A Coulomb centre in an anisotropic trap

(a) A particle in three dimensions has H = p₁² + (4/9)p₂² + (9/4)p₃² − 1/r + y² + z², with ħ = 1 and momenta p₁, p₂, p₃ along x, y, z. Enclose its lowest energy E₀.
(b) As in (a), with H = p₁² + (4/9)p₂² + 4p₃² − 1/r + y² + z².

Bounds are rounded outwards (lower ones down, upper ones up). Gaps and percentages come from the rounded numbers as printed.

(a) Split the coefficient of pᵢ² as sᵢ² + tᵢ². Expanding Σ‖(sᵢ∂ᵢ + κxᵢ/r)ψ‖² ≥ 0 gives Σsᵢ²pᵢ² ≥ (κ/r)Σsᵢ(1 − xᵢ²/r²) − κ², and the last sum is at least that of the two smallest sᵢ, so κ can be set to cancel the Coulomb term. The rest of each kinetic term goes to the trap, as t²p² + w²x² ≥ tw.

All of the kinetic energy: s = (1, 2/3, 3/2) needs κ = 1/(2/3 + 1) = 3/5, so E₀ ≥ −9/25 = −0.36.

One share for all axes: s = (4/5, 8/15, 6/5) leaves t = (3/5, 2/5, 9/10), and needs κ = 1/(8/15 + 4/5) = 3/4, so E₀ ≥ −9/16 + 2/5 + 9/10 = 59/80 > 0.73.

A share for each axis: s = (1, 2/5, 9/10) leaves t = (0, 8/15, 6/5), and needs κ = 1/(2/5 + 9/10) = 10/13, so E₀ ≥ −100/169 + 8/15 + 6/5 = 2894/2535 > 1.14.

A radial state sees the averages over the axes, (133/108)(−∇² + V) with V = 72r²/133 − 108/(133r); call the bracket's lowest level ε. The state ψ = e^(−a²r²/2) has ⟨rⁿ⁺²⟩/⟨rⁿ⟩ = (n + 3)/(2a²) and ⟨r⟩ = 2/(√π·a), and kinetic energy 3a²/2. So ⟨−∇² + V⟩ = 3a²/2 + 108/(133a²) − 216a/(133√π), which has a minimum near a = 0.946, and a = 9/10 gives ε ≤ 243/200 + 400/399 − 972/(665√π) < 1.40. Hence, from the unrounded value, E₀ ≤ (133/108)ε ≤ 176957/64800 − 9/(5√π) < 1.72.

So 1.14 ≤ E₀ ≤ 1.72, a gap of 39% of the kinetic energy (1.47). Numerically (uncertified) E₀ ≈ 1.370. On the same scale the lower bounds −0.36, 0.73 and 1.14 miss it by 118%, 44% and 16%, and the upper by 24%.

(b) All of the kinetic energy: s = (1, 2/3, 2) needs κ = 1/(2/3 + 1) = 3/5, so E₀ ≥ −9/25 = −0.36.

One share for all axes: s = (3/5, 2/5, 6/5) leaves t = (4/5, 8/15, 8/5), and needs κ = 1/(2/5 + 3/5) = 1, so E₀ ≥ −1 + 8/15 + 8/5 = 17/15 > 1.13.

A share for each axis: s = (1, 8/15, 10/13) leaves t = (0, 2/5, 24/13), and needs κ = 1/(8/15 + 10/13) = 195/254, so E₀ ≥ −38025/64516 + 2/5 + 24/13 > 1.65.

A radial state sees the averages over the axes, (49/27)(−∇² + V) with V = 18r²/49 − 27/(49r); call the bracket's lowest level ε. The state ψ = e^(−a²r²/2) has ⟨rⁿ⁺²⟩/⟨rⁿ⟩ = (n + 3)/(2a²) and ⟨r⟩ = 2/(√π·a), and kinetic energy 3a²/2. So ⟨−∇² + V⟩ = 3a²/2 + 27/(49a²) − 54a/(49√π), which has a minimum near a = 0.836, and a = 5/6 gives ε ≤ 25/24 + 972/1225 − 45/(49√π) < 1.32. Hence, from the unrounded value, E₀ ≤ (49/27)ε ≤ 53953/16200 − 5/(3√π) < 2.40.

So 1.65 ≤ E₀ ≤ 2.40, a gap of 45% of the kinetic energy (1.68). Numerically (uncertified) E₀ ≈ 1.927. On the same scale the lower bounds −0.36, 1.13 and 1.65 miss it by 136%, 47% and 16%, and the upper by 28%.